Lower bounds from smaller clusters, for charges (−3, +1, +4, −2) of masses (3, 2, 1, 1)

Four point charges move in continuous three-dimensional space, with H = Σ pᵢ²/2mᵢ + Σᵢ<ⱼ qᵢqⱼ/rᵢⱼ and ħ = 1. Particles 1 to 4 have charges −3, +1, +4, −2 and masses 3, 2, 1, 1. E is the bottom of the spectrum, at zero total momentum. Labels such as 12 name groups of particles. Bound E by splitting H.

Bounds are rounded outwards (lower ones down, upper ones up). Gaps, and percentages of them, come from the printed numbers.

If H is split into pieces, E is at least the sum of their ground energies. An attraction −g/r with kinetic energy νk²/2, where the momentum k is conjugate to the separation, has the ground energy −g²/(2ν). An isolated pair has ν = 1/mᵢ + 1/mⱼ:
attracting pairs | g | ν | energy alone
12 | 3 | 5/6 | −5.4
13 | 12 | 4/3 | −54
24 | 2 | 1.5 | −4/3
34 | 8 | 2 | −16

Drop the repulsions (14, 23) and divide each particle's kinetic energy equally among its attractions. Rounded down, the pairs get ν₁₂ = 5/12; ν₁₃ = 2/3; ν₂₄ = 0.75; ν₃₄ = 1, so E ≥ −½[9/(5/12) + 144/(2/3) + 4/0.75 + 64/1] ≥ −153.47. Better, particle 1 gives all to 13; 2 gives 0.69 to 12 and 0.31 to 24; 3 gives all to 13; 4 gives 0.08 to 24 and 0.92 to 34. Then ν₁₂ = 0.345; ν₁₃ = 4/3; ν₂₄ = 0.235; ν₃₄ = 0.92, and E ≥ −½[9/0.345 + 144/(4/3) + 4/0.235 + 64/0.92] ≥ −110.34.

At zero total momentum p₁ can be eliminated, and any combination Σcₙpₙ with cⱼ − cᵢ = 1 (and c₁ = 0) is conjugate to the separation of i and j. A semidefinite program picks
k₁₂ = p₂ + 0.081p₃ + 0.219p₄, ν₁₂ = 0.576
k₁₃ = 0.264p₂ + p₃ + 0.426p₄, ν₁₃ = 1.275
k₂₄ = −0.54p₂ + 0.034p₃ + 0.46p₄, ν₂₄ = 0.462
k₃₄ = 0.148p₂ − 0.189p₃ + 0.811p₄, ν₃₄ = 1.483
To three decimals, Σνk² is 0.832p₂² + 1.332p₃² + 1.332p₄² + 0.667p₂·p₃ + 0.666p₂·p₄ + 0.667p₃·p₄, and twice the kinetic energy is 0.833p₂² + 1.333p₃² + 1.333p₄² + 0.667p₂·p₃ + 0.667p₂·p₄ + 0.667p₃·p₄. Unrounded, the latter minus the former is positive semidefinite. So E ≥ −½[9/0.576 + 144/1.275 + 4/0.462 + 64/1.483] ≥ −90.19.

A triple can also keep part of a repulsion. Each takes a positive part of the kinetic form, which fixes its three ν (rounded here, with their shares of the isolated values; the rest of each is spent in triples that lack that pair). Its energy is at least inf (hφ)/φ for its Hamiltonian h and any φ > 0 (Barta). Here log φ is a polynomial of 255 terms in compactified distances, and Bernstein expansions verify the infimum. With optimized shares:
123: potential −3/r₁₂ − 3.12/r₁₃ + 3/r₂₃, with ν₁₂ = 0.4197 (50%), ν₁₃ = 0.3453 (26%), ν₂₃ = 0.2204 (15%). Its pair 13 alone would have −14.10, and the triple is above −14.164.
134: potential −8.88/r₁₃ − 7.04/r₃₄ + 6/r₁₄, with ν₁₃ = 0.9880 (74%), ν₃₄ = 1.4256 (71%), ν₁₄ = 0.6809 (51%). Its pair 13 alone would have −39.91, and the triple is above −41.041.
234: potential −2/r₂₄ − 0.96/r₃₄ + 1/r₂₃, with ν₂₄ = 1.2143 (81%), ν₃₄ = 0.5104 (26%), ν₂₃ = 0.2439 (16%). Its pair 24 alone would have −1.647, and the triple is above −1.802.
No attraction goes to 124. So E ≥ −14.164 − 41.041 − 1.802 ≥ −57.01.

From above, 200 correlated Gaussians give E ≤ −56.41, in ball arithmetic. Relative to that energy:
pieces | E ≥ | gap | seconds
pairs, equal shares | −153.47 | 172% | –
pairs, tuned shares | −110.34 | 96% | –
pairs, mixed momenta | −90.19 | 60% | 0.03
triples | −57.01 | 1.1% | 44
Thus −57.01 ≤ E ≤ −56.41, from the row for triples. Triples close 98% of the gap that pairs leave.

The rest is uncertified. The triples' own trial energies add up to −56.79, so up to about 37% of their gap comes from bounding them, and the rest from the splitting. With the repulsions dropped, the best triples would give about −88.5. In the Gaussian state the repulsion is 9.66 (14) and 3.78 (23), or 40% of the pairs' gap of 33.78. Each triple's mean in that state exceeds its bound. The last column is the loss, relative to |E|, of the best splitting without that triple and its copies.
triple | mean | excess, over all copies | loss without it
123 | −13.920 | 0.244 | 9.2%
134 | −40.813 | 0.228 | 35%
234 | −1.681 | 0.121 | 2.1%

The relaxations' optimal ⟨1/r⟩, beside the Gaussian state's:
pairs | coupling | pairs' optimum | triples' optimum | Gaussians
12 | −3 | 5.21 | 1.2 | 0.960
13 | −12 | 9.41 | 8.9 | 8.95
14 | +6 | dropped | 1.7 | 1.61
23 | +4 | dropped | 1.1 | 0.946
24 | −2 | 4.33 | 1.4 | 1.20
34 | −8 | 5.39 | 1.9 | 1.70